# Decoupling the two spins with squares of Cholesky vectors: one C–H σ bond and one C–N π bond of the molecule C=NNCF

The molecule C₂H₅FN₂ (SMILES C=NNCF, with its heavy atoms numbered from the left). Bond lengths in Å: C1–N2 1.26; C1–H6 1.09. We keep 4 electrons in 4 localized RHF/6-31G orbitals, and freeze the other 36. Filled in the mean field: 1 = σ(C1–H6), 2 = π(C1–N2). Empty: 3 = π*(C1–N2), 4 = σ*(C1–H6). The exchange integrals (pq|pq) listed below are rounded up, to keep the repulsion positive.

H = Σ h_pq E_pq + ½ Σ (pq|rs) (E_pq E_rs − δ_qr E_ps), where E_pq = a†_p↑ a_q↑ + a†_p↓ a_q↓. It is defined by these rounded integrals, in millihartree, with h_pq = h_qp and (pq|rs) = (qp|rs) = (rs|pq). Any others are zero.
h11 = −2140, h22 = −1693, h33 = −1373, h44 = −1237, h12 = 3, h13 = 1, h14 = −151, h23 = −150, h24 = 1, h34 = −2
(11|11) = 690, (11|22) = 376, (11|33) = 393, (11|44) = 639, (22|22) = 496, (22|33) = 500, (22|44) = 378, (33|33) = 527, (33|44) = 396, (44|44) = 641
(12|12) = 20, (13|13) = 26, (14|14) = 158, (23|23) = 157, (24|24) = 13, (34|34) = 18
(11|14) = 6, (11|23) = 103, (11|24) = −1, (22|12) = −1, (22|14) = 79, (22|23) = −35, (33|14) = 87, (33|23) = −40, (44|14) = −7, (44|23) = 95, (44|24) = −1
(12|13) = 22, (12|24) = 13, (12|34) = 16, (13|24) = 15, (13|34) = 18, (14|23) = 33, (23|24) = −1, (24|34) = 14

Proved bounds are rounded outwards, and the gaps between them come from the printed numbers. Means, estimates and other approximate numbers below are rounded one at a time, so a list of them can miss its exact total in the last digit, and one that shows as zero may just be small. The bounds and gains that are used to compare choices come from unrounded coefficients, so a proof with rounded ones can differ from them. Choices that are combined are tuned again together, so their gains do not simply add.

The aim is to bound the lowest energy E of 4 electrons from below. Every level has a state with two electrons of each spin. One spin then has 6 states, against 36 for both together. So the plan is to pay for the repulsion between opposite spins with squares, and to solve what is left for each spin exactly.

## A trial state

H is small enough to diagonalize numerically, so we use the ground state and its energy to choose a short trial state, allowing up to seven configurations and 26 determinants in all. For an upper bound, mix these configurations, where |2200⟩ means a†_1↑ a†_1↓ a†_2↑ a†_2↓ acting on the vacuum, and so on:
φ1 = |2200⟩
φ2 = |2020⟩
φ3 = |0202⟩
φ4 = |↑↓↑↓⟩ − |↑↓↓↑⟩ − |↓↑↑↓⟩ + |↓↑↓↑⟩
φ5 = |0022⟩
The determinant |2200⟩ has the energy −2·2140 − 2·1693 + 690 + 496 + 4·376 − 2·20 = −5016. By the Slater–Condon rules, the lower triangle of ⟨φi|H + 5016|φj⟩ is
φ1: 0
φ2: 157, 727
φ3: 158, 0, 1779
φ4: −96, −2, −2, 4464
φ5: 0, 158, 157, −96, 2512
Take ψ = 50 φ1 − 10 φ2 − 4 φ3 + φ4 + φ5. Then ⟨ψ|H + 5016|ψ⟩ = −126212 and ⟨ψ|ψ⟩ = 2621, so E ≤ −5016 − 126212/2621 ≤ −5064.1.

## The repulsion between the spins

For one spin, let δn1 be the occupation of orbital 1 less its value in φ1, let T12 = a†_1 a_2 + a†_2 a_1, and so on, and let X_pq be δn_p for p = q and T_pq for p < q. Then
H = −1938 + H↑ + H↓ + C, with C = Σ (pq|rs) X_pq↑ X_rs↓.
Here H↑ has all the terms that act only on up electrons, along with the mean field of the down electrons in φ1, and likewise H↓. Eliminate δn4, since the δn add up to zero, and factorize C by Cholesky's method, each time taking the largest remaining diagonal element among the T that excite φ1. With the vectors rounded, and their weights lowered to keep the rest positive,
C = 157 L1↑ L1↓ + 149 L2↑ L2↓ + 25 L3↑ L3↓ + 4 L4↑ L4↓ + C′
L1 = T14 + 0.08 δn1 + 0.54 δn2 + 0.59 δn3 + 0.21 T23
L2 = T23 + 0.04 δn1 − 0.98 δn2 − 1.03 δn3 − 0.01 T24
L3 = T13 + 0.85 T12 + 0.58 T24 + 0.69 T34
L4 = T24 + 0.01 δn1 − 0.1 δn2 − 0.12 δn3 + 0.15 T12 + 0.11 T13 + 0.11 T23 + 0.87 T34
Exact elimination shows that the matrix of C′ is positive too, so C′ is a sum of more such terms.

## The plain squares

The square (L↑ + L↓)² shows that L↑ L↓ ≥ −½ L↑² − ½ L↓². Using this for every term cancels the repulsion within each spin too, and leaves each spin the one-electron operator
F = −1716 − 455 δn1 − 292 δn2 + 49 δn3 + 382 δn4 + 1.5 T12 + T13 + 4 T14 + 5.5 T23 − 0.5 T24 − 1.5 T34
Its lowest eigenvalue, rounded down and checked in exact arithmetic, gives Onsager's bound, E ≥ −1938 − 2·1716.2 = −5370.4, which is about 306.3 below the upper bound. In φ1, each T_ia from a filled to an empty orbital has ⟨T_ia²⟩ = 1, so these squares have the mean Σ (ia|ia) = 26 + 158 + 157 + 13 = 354.

## Squares that nearly vanish

Let A be the anti-Hermitian partner of L, with a†_i a_a − a†_a a_i in place of each such T_ia, and no other terms. Then L + A annihilates φ1. For any w > 0 and any y,
w |L↑ + y A↑ + L↓/4w|² = ½ L↑ L↓ + w |L↑ + y A↑|² + L↓²/16w,
where |B|² = B†B, and the same square with the spins exchanged pays for the other half. The plain square has w = ¼ and y = 0. With y near 1, a larger w lowers φ1 less, but lowers the state that L excites more. Suppose that L has the weight K, and that the state excited by its first T lies Δ above φ1 in F. If nothing else mattered, the best values would be w = √(Δ² + K²)/4K and y = Δ/√(Δ² + K²), and would raise the bound by K + Δ − √(Δ² + K²).

That estimate takes each vector alone, and ignores all other states and terms. The last column is what each really adds to those above it, with every w and y tuned (computed, not proved).

| vector | K | Δ | estimated w | estimated gain | computed gain |
| --- | --- | --- | --- | --- | --- |
| L1 | 157 | 837 | 1.4 | 142.4 | 144.1 |
| L2 | 149 | 341 | 0.6 | 117.9 | 103.7 |
| L3 | 25 | 504 | 5.0 | 24.4 | 31.5 |
| L4 | 4 | 674 | 42.1 | 4.0 | 4.0 |

Treat L1, L2, L3 and L4, and keep the plain squares for the rest. Each spin is then left with the matrix F − Σ K (w |L + y A|² + L²/16w − ½ L²). Rounding can spoil the best w and y, so for a proof we tune them three times, with different safety margins, and keep the best rounded set.
Tuning gives (w, y) = (0.96, 0.94) for L1, (w, y) = (0.49, 0.86) for L2, (w, y) = (1.37, 1.06) for L3 and (w, y) = (1.08, 1.01) for L4. With one spin's occupations written in a row, the diagonal elements of its matrix are then about
1100: −1574, 1010: −1556, 0110: −1412, 1001: −1162, 0101: −1351, 0011: −1451
Its lowest eigenvector has a weight of about 0.96 on the mean field, and its lowest eigenvalue is at least −1574.5. So E ≥ −1938 − 2·1574.5 = −5087.

The lower bound is at most 22.9 below the upper bound. Evaluating each nonnegative part in ψ shows where that slack lies.

| part | slack |
| --- | --- |
| the squares for L1 | 4.5 |
| the squares for L2 | 3.2 |
| the squares for L3 | 5.1 |
| the squares for L4 | 0.7 |
| the plain squares for the rest of C | 5.6 |
| each spin's matrix, above its lowest eigenvalue | 3.7 |
| rounding of the total and of the rows above | 0.1 |

We also tried measuring each X in the squares from a new centre, found by a numerical search. A proof with the new centres doesn't raise the bound, so keep the simpler one.

## Result

So −5087.0 ≤ E ≤ −5064.1 is proved for this Hamiltonian. The window is 22.9 millihartree wide, against the 48.1 by which the upper bound lies below the mean-field determinant. Diagonalizing in floating point gives E ≈ −5064.6, which isn't part of the proof.

# The same method for 6 electrons in 5 orbitals of methyloxirane with its C2–O bond stretched to 2.00 Å

Methyloxirane (C₃H₆O, SMILES CC1CO1, with its heavy atoms numbered from the left), with its C2–O bond stretched from 1.40 to 2.00 Å. Bond lengths in Å: C2–H8 1.08. We keep 6 electrons in 5 localized RHF/6-31G* orbitals, and freeze the other 26. Filled in the mean field: 1 = s(O), 2 = σ(C2–H8), 3 = p(C2) + p(O). Empty: 4 = σ*(C2–O), 5 = σ*(C2–H8). The exchange integrals (pq|pq) listed below are rounded up, to keep the repulsion positive.

H = Σ h_pq E_pq + ½ Σ (pq|rs) (E_pq E_rs − δ_qr E_ps), where E_pq = a†_p↑ a_q↑ + a†_p↓ a_q↓. It is defined by these rounded integrals, in units of 5 millihartree, with h_pq = h_qp and (pq|rs) = (qp|rs) = (rs|pq). Any others are zero.
h11 = −668, h22 = −486, h33 = −546, h44 = −421, h55 = −295, h12 = −1, h13 = −11, h14 = 6, h23 = 9, h24 = −18, h25 = −21, h34 = −49, h35 = 2, h45 = −8
(11|11) = 171, (11|22) = 44, (11|33) = 123, (11|44) = 75, (11|55) = 43, (22|22) = 143, (22|33) = 54, (22|44) = 92, (22|55) = 130, (33|33) = 121, (33|44) = 81, (33|55) = 52, (44|44) = 110, (44|55) = 90, (55|55) = 130
(12|12) = 1, (13|13) = 18, (14|14) = 7, (23|23) = 2, (24|24) = 8, (25|25) = 32, (34|34) = 20, (35|35) = 1, (45|45) = 6
(11|12) = 1, (11|13) = −2, (11|14) = 2, (11|23) = −1, (11|24) = 4, (11|25) = 3, (11|34) = 34, (11|45) = 2, (22|12) = −2, (22|13) = −3, (22|14) = −4, (22|24) = 1, (22|25) = 3, (22|34) = −18, (22|45) = 1, (33|13) = 4, (33|14) = 1, (33|23) = −1, (33|24) = 4, (33|25) = 6, (33|34) = 24, (33|45) = 2, (44|13) = −2, (44|14) = −5, (44|23) = −1, (44|24) = 3, (44|25) = 21, (44|34) = −10, (44|35) = −1, (44|45) = 1, (55|12) = −1, (55|13) = −3, (55|14) = −4, (55|24) = 1, (55|25) = −2, (55|34) = −17
(13|14) = 10, (13|23) = 1, (13|24) = −1, (13|34) = 3, (14|25) = −1, (14|34) = 3, (23|24) = −3, (23|35) = 1, (23|45) = −2, (24|35) = −2, (24|45) = 5, (25|34) = −6, (25|45) = −1, (35|45) = −2

The aim is to bound the lowest energy E of 6 electrons from below. Every level has a state with three electrons of each spin. One spin then has 10 states, against 100 for both together.

## A trial state

H is small enough to diagonalize numerically, so we use the ground state and its energy to choose a short trial state, allowing up to seven configurations and 26 determinants in all. For an upper bound, mix these configurations, where |22↑↓0⟩ means a†_1↑ a†_1↓ a†_2↑ a†_2↓ a†_3↑ a†_4↓ acting on the vacuum, and so on:
φ1 = |22200⟩
φ2 = |20202⟩
φ3 = |22020⟩
φ4 = |2↑↑↓↓⟩ − 2|2↑↓↑↓⟩ + |2↑↓↓↑⟩ + |2↓↑↑↓⟩ − 2|2↓↑↓↑⟩ + |2↓↓↑↑⟩
φ5 = |22↑↓0⟩ − |22↓↑0⟩
φ6 = |20220⟩
φ7 = |02220⟩
The determinant |22200⟩ has the energy −2·668 − 2·486 − 2·546 + 171 + 143 + 121 + 4·44 + 4·123 + 4·54 − 2·1 − 2·18 − 2·2 = −2123. By the Slater–Condon rules, the lower triangle of ⟨φi|H + 2123|φj⟩ is
φ1: 0
φ2: 32, 361
φ3: 20, 0, 209
φ4: −36, −24, −24, 3288
φ5: 0, 0, −68, 84, 180
φ6: 8, 6, 2, 12, 6, 281
φ7: 7, 0, 18, 0, −20, 1, 439
Take ψ = 100 φ1 − 9 φ2 − 10 φ3 + φ4 − 4 φ5 − 2 φ6 − φ7. Then ⟨ψ|H + 2123|ψ⟩ = −56180 and ⟨ψ|ψ⟩ = 10230, so E ≤ −2123 − 56180/10230 ≤ −2128.49.

## The repulsion between the spins

For one spin, let δn1 be the occupation of orbital 1 less its value in φ1, let T12 = a†_1 a_2 + a†_2 a_1, and so on, and let X_pq be δn_p for p = q and T_pq for p < q. Then
H = −877 + H↑ + H↓ + C, with C = Σ (pq|rs) X_pq↑ X_rs↓.
Eliminate δn5, since the δn add up to zero, and factorize C by Cholesky's method, each time taking the largest remaining diagonal element among the T that excite φ1. With the vectors rounded, and their weights lowered to keep the rest positive,
C = 31.8 L1↑ L1↓ + 18.7 L2↑ L2↓ + 7.9 L3↑ L3↓ + 6.5 L4↑ L4↓ + 0.5 L5↑ L5↓ + C′
L1 = T25 + 0.16 δn1 + 0.16 δn2 + 0.25 δn3 + 0.72 δn4 − 0.03 T14 − 0.19 T34 − 0.03 T45
L2 = T34 + 2.76 δn1 + 2.25 δn3 + 0.6 δn4 + 0.16 T13 + 0.15 T14 − 0.01 T45
L3 = T24 + 0.38 δn1 + 0.38 δn3 + 0.25 δn4 − 0.13 T13 − 0.38 T23 − 0.25 T35 + 0.63 T45
L4 = T14 − 0.24 δn1 + 0.02 δn2 − 0.16 δn3 − 0.3 δn4 + 1.46 T13 − 0.01 T25
L5 = T35 + 1.48 δn1 + 1.48 δn3 − δn4 − 0.51 T13 + 0.49 T23 − 0.05 T24 − 1.49 T45
Exact elimination shows that the matrix of C′ is positive too, so C′ is a sum of more such terms.

## The plain squares

The square (L↑ + L↓)² shows that L↑ L↓ ≥ −½ L↑² − ½ L↓². Using this for every term cancels the repulsion within each spin too, and leaves each spin the one-electron operator
F = −657 − 90.5 δn1 − 97 δn2 − 31 δn3 − 0.5 δn4 + 70.5 δn5 − 3 T12 − 15.5 T13 + 4 T14 + 5.5 T23 − 1.5 T24 − 0.5 T25 + 21.5 T34 + 2 T35 + 1.5 T45
Its lowest eigenvalue, rounded down and checked in exact arithmetic, gives Onsager's bound, E ≥ −877 − 2·668.27 = −2213.54, which is about 85.05 below the upper bound. In φ1, each T_ia from a filled to an empty orbital has ⟨T_ia²⟩ = 1, so these squares have the mean Σ (ia|ia) = 7 + 8 + 32 + 20 + 1 = 68.

## Squares that nearly vanish

The last column is what each really adds to those above it, with every w and y tuned (computed, not proved).

| vector | K | Δ | estimated w | estimated gain | computed gain |
| --- | --- | --- | --- | --- | --- |
| L1 | 31.8 | 167.5 | 1.3 | 28.81 | 25.13 |
| L2 | 18.7 | 30.5 | 0.5 | 13.42 | 12.64 |
| L3 | 7.9 | 96.5 | 3.1 | 7.58 | 2.03 |
| L4 | 6.5 | 90 | 3.5 | 6.27 | 13.69 |
| L5 | 0.5 | 101.5 | 50.8 | 0.50 | 0.76 |

Treat L1, L2, L3 and L4, and keep the plain squares for the rest.
Tuning gives (w, y) = (0.53, 0.97) for L1, (w, y) = (0.28, 0.87) for L2, (w, y) = (0.4, 0.81) for L3 and (w, y) = (0.65, 2.16) for L4. With one spin's occupations written in a row, the lowest diagonal elements of its matrix are then about
11100: −639.5, 11010: −634.3, 10110: −569.9, 01110: −600.0, 11001: −560.7, 10101: −540.5, 10011: −539.5, 01011: −522.8
Its lowest eigenvector has a weight of about 0.48 on the mean field, and its lowest eigenvalue is at least −641.54. So E ≥ −877 − 2·641.54 = −2160.08.

The lower bound is at most 31.59 below the upper bound.

| part | slack |
| --- | --- |
| the squares for L1 | 3.01 |
| the squares for L2 | 7.35 |
| the squares for L3 | 2.50 |
| the squares for L4 | 11.73 |
| the plain squares for the rest of C | 1.64 |
| each spin's matrix, above its lowest eigenvalue | 5.36 |

## Recentring

Each spin can now move away from the mean field without paying for the repulsion between the two spins' displacements. To make it pay, measure each X from a new centre x. Then
C = Σ (pq|rs) [(X↑ − x)_pq (X↓ − x)_rs + x_pq (X↑ + X↓ − x)_rs].
Treat the first term as before, with the same A, and give each spin its own linear term and half of the constant. The best centres are the means of the X in the lowest state, or mixture of states, that results.

In the present eigenvector, the largest means are about −0.48 for δn3, 0.52 for δn4 and −0.96 for T34. With every vector treated, and the centres tuned to suit, going back to the plain square would lose about 0.31 for L5 (computed, not proved). So treat the same vectors as before. For that choice, a numerical search leads to the centres −0.01 for δn2, −0.11 for δn3, 0.12 for δn4, 0.01 for T12, 0.04 for T13, −0.01 for T14, −0.04 for T23, 0.03 for T24, −0.03 for T25, −0.02 for T34, −0.03 for T35 and −0.02 for T45.
Tuning gives (w, y) = (0.78, 0.95) for L1, (w, y) = (0.36, 0.84) for L2, (w, y) = (0.95, 1.01) for L3 and (w, y) = (0.55, 1.06) for L4. With one spin's occupations written in a row, the lowest diagonal elements of its matrix are then about
11100: −631.9, 11010: −626.8, 10110: −595.8, 01110: −559.7, 11001: −543.5, 10101: −564.4, 10011: −578.1, 00111: −510.3
Its lowest eigenvector has a weight of about 0.03 on the mean field, and its lowest eigenvalue is at least −632.25. So E ≥ −877 − 2·632.25 = −2141.5.

The lower bound is at most 13.01 below the upper bound.

| part | slack |
| --- | --- |
| the squares for L1 | 1.23 |
| the squares for L2 | 5.72 |
| the squares for L3 | 0.89 |
| the squares for L4 | 1.72 |
| the plain squares for the rest of C | 1.87 |
| each spin's matrix, above its lowest eigenvalue | 1.58 |

## Result

So −2141.50 ≤ E ≤ −2128.49 is proved for this Hamiltonian. The window is 13.01 wide (about 65 millihartree), against the 5.49 by which the upper bound lies below the mean-field determinant. Diagonalizing in floating point gives E ≈ −2128.72, which isn't part of the proof.